Testing a local energy with a kink for a quadratic-plus-quartic potential on the line

(a) A particle on the line has H = −d²/dx² + V with V = x⁴ − x²/4 (ħ²/2m = 1). E₀ is its lowest energy. It is claimed that ξ = exp(|x| − 19x²/16 + |x|³/6) has Hξ/ξ ≥ C = 4/3 for x ≠ 0, and hence that E₀ ≥ C. Check the argument and its conclusion.
(b) As in (a), with V = x⁴ − x²/2, ξ = exp(|x| − 9x²/8 + |x|³/8) and C = 6/5.
(c) As in (a), with V = x⁴ − x², ξ = exp(|x| − 23x²/24 + |x|³/18) and C = 11/12.

Bounds are rounded outwards (lower ones down, upper ones up). Gaps and percentages come from the rounded numbers as printed.

(a) The ground state has no node, so work among even states. By symmetry all formulas are written for x > 0.

With W = −ξ′/ξ = −x²/2 + 19x/8 − 1 and U = V + W′ − W²,
  W′ = 19/8 − x and W² = x⁴/4 − 19x³/8 + 425x²/64 − 19x/4 + 1
  U = 3x⁴/4 + 19x³/8 − 441x²/64 + 15x/4 + 11/8
  U − 4/3 = 3x⁴/4 + 19x³/8 − 441x²/64 + 15x/4 + 1/24 = x(x − 1)²(3x/4 + 31/8) + (7/64)(x − 4/7)² + 1/168 ≥ 0
so the premise is right. But W jumps from 1 to −1 at the origin, which adds −2δ(x) to U. The argument proves only H + 2δ(x) ≥ 4/3.

The state ψ = e^(−ax²/2) has ⟨xⁿ⁺²⟩/⟨xⁿ⟩ = (n + 1)/(2a), and kinetic energy a/2. So ⟨H⟩ = a/2 + 3/(4a²) − 1/(8a), which has a minimum near a = 1.38, and a = 3/2 gives E₀ ≤ 3/4 + 1/3 − 1/12 = 1. That is less than C, so the conclusion is false.

A valid lower bound. For real W(x), integrating ‖ψ′ + Wψ‖² by parts gives H = A†A + U, with A = d/dx + W and U = V + W′ − W² (W(0) = 0 leaves no boundary term). As A†A ≥ 0, E₀ ≥ inf U, and a number lies under U if the difference can be written with no negative term. With W = bx² + ax, U = (1 − b²)x⁴ − 2abx³ − (a² + 1/4)x² + 2bx + a, and inf U is largest near a = 0.843 and b = 0.383. For W = x²/3 + 5x/6,
  W′ = 2x/3 + 5/6 and W² = x⁴/9 + 5x³/9 + 25x²/36
  U = 8x⁴/9 − 5x³/9 − 17x²/18 + 2x/3 + 5/6
  U − 5/6 = 8x⁴/9 − 5x³/9 − 17x²/18 + 2x/3 = x(x − 4/5)²(8x/9 + 157/320) + (361/960)x(x − 92/95)² ≥ 0
so E₀ ≥ 5/6 > 0.833.

So 0.833 ≤ E₀ ≤ 1.000, a gap of 17% of the zero-point energy (0.983). Numerically (uncertified) E₀ ≈ 0.9676. On the same scale the lower bound misses it by 14%, and the upper by 3.3%. C ≈ 1.3333 lies above the numerical E₀ by 37% of that scale.

(b) With W = −ξ′/ξ = −3x²/8 + 9x/4 − 1 and U = V + W′ − W²,
  W′ = 9/4 − 3x/4 and W² = 9x⁴/64 − 27x³/16 + 93x²/16 − 9x/2 + 1
  U = 55x⁴/64 + 27x³/16 − 101x²/16 + 15x/4 + 5/4
  U − 6/5 = x(x − 21/20)²(55x/64 + 447/128) + (377/5120)(x − 3/4)² + 33x/3200 + 703/81920 ≥ 0
so the premise is right. But W jumps from 1 to −1 at the origin, which adds −2δ(x) to U. The argument proves only H + 2δ(x) ≥ 6/5.

The state ψ = e^(−ax²/2) has ⟨xⁿ⁺²⟩/⟨xⁿ⟩ = (n + 1)/(2a), and kinetic energy a/2. So ⟨H⟩ = a/2 + 3/(4a²) − 1/(4a), which has a minimum near a = 1.33, and a = 3/2 gives E₀ ≤ 3/4 + 1/3 − 1/6 = 11/12 < 0.917. That is less than C, so the conclusion is false.

A valid lower bound. With W = bx² + ax, U = (1 − b²)x⁴ − 2abx³ − (a² + 1/2)x² + 2bx + a, and inf U is largest near a = 0.735 and b = 0.417. For W = 7x²/16 + 3x/4,
  W′ = 7x/8 + 3/4 and W² = 49x⁴/256 + 21x³/32 + 9x²/16
  U = 207x⁴/256 − 21x³/32 − 17x²/16 + 7x/8 + 3/4
  U − 545/768 = (x − 1)²(207x²/256 + 367x/384 + 31/768) + x³/192 ≥ 0
so E₀ ≥ 545/768 > 0.709.

So 0.709 ≤ E₀ ≤ 0.917, a gap of 22% of the zero-point energy (0.933). Numerically (uncertified) E₀ ≈ 0.8700. On the same scale the lower bound misses it by 17%, and the upper by 5.0%. C = 1.2 lies above the numerical E₀ by 35% of that scale.

(c) With W = −ξ′/ξ = −x²/6 + 23x/12 − 1 and U = V + W′ − W²,
  W′ = 23/12 − x/3 and W² = x⁴/36 − 23x³/36 + 577x²/144 − 23x/6 + 1
  U = 35x⁴/36 + 23x³/36 − 721x²/144 + 7x/2 + 11/12
  U − 11/12 = 35x⁴/36 + 23x³/36 − 721x²/144 + 7x/2 = x(x − 1)²(35x/36 + 7/12) + 2x(x − 77/64)² + 133x/6144 ≥ 0
so the premise is right. But W jumps from 1 to −1 at the origin, which adds −2δ(x) to U. The argument proves only H + 2δ(x) ≥ 11/12.

The state ψ = e^(−ax²/2) has ⟨xⁿ⁺²⟩/⟨xⁿ⟩ = (n + 1)/(2a), and kinetic energy a/2. So ⟨H⟩ = a/2 + 3/(4a²) − 1/(2a), which has a minimum near a = 1.21, and a = 1 gives E₀ ≤ 1/2 + 3/4 − 1/2 = 3/4 = 0.75. That is less than C, so the conclusion is false.

A valid lower bound. With W = bx² + ax, U = (1 − b²)x⁴ − 2abx³ − (a² + 1)x² + 2bx + a, and inf U is largest near a = 0.500 and b = 0.500. For W = x²/2 + x/2,
  W′ = x + 1/2 and W² = x⁴/4 + x³/2 + x²/4
  U = 3x⁴/4 − x³/2 − 5x²/4 + x + 1/2
  U − 1/2 = 3x⁴/4 − x³/2 − 5x²/4 + x = x(x − 1)²(3x/4 + 1) ≥ 0
so E₀ ≥ 1/2 = 0.5.

So 0.500 ≤ E₀ ≤ 0.750, a gap of 28% of the zero-point energy (0.908). Numerically (uncertified) E₀ ≈ 0.6577. On the same scale the lower bound misses it by 17%, and the upper by 10%. C ≈ 0.9167 lies above the numerical E₀ by 29% of that scale.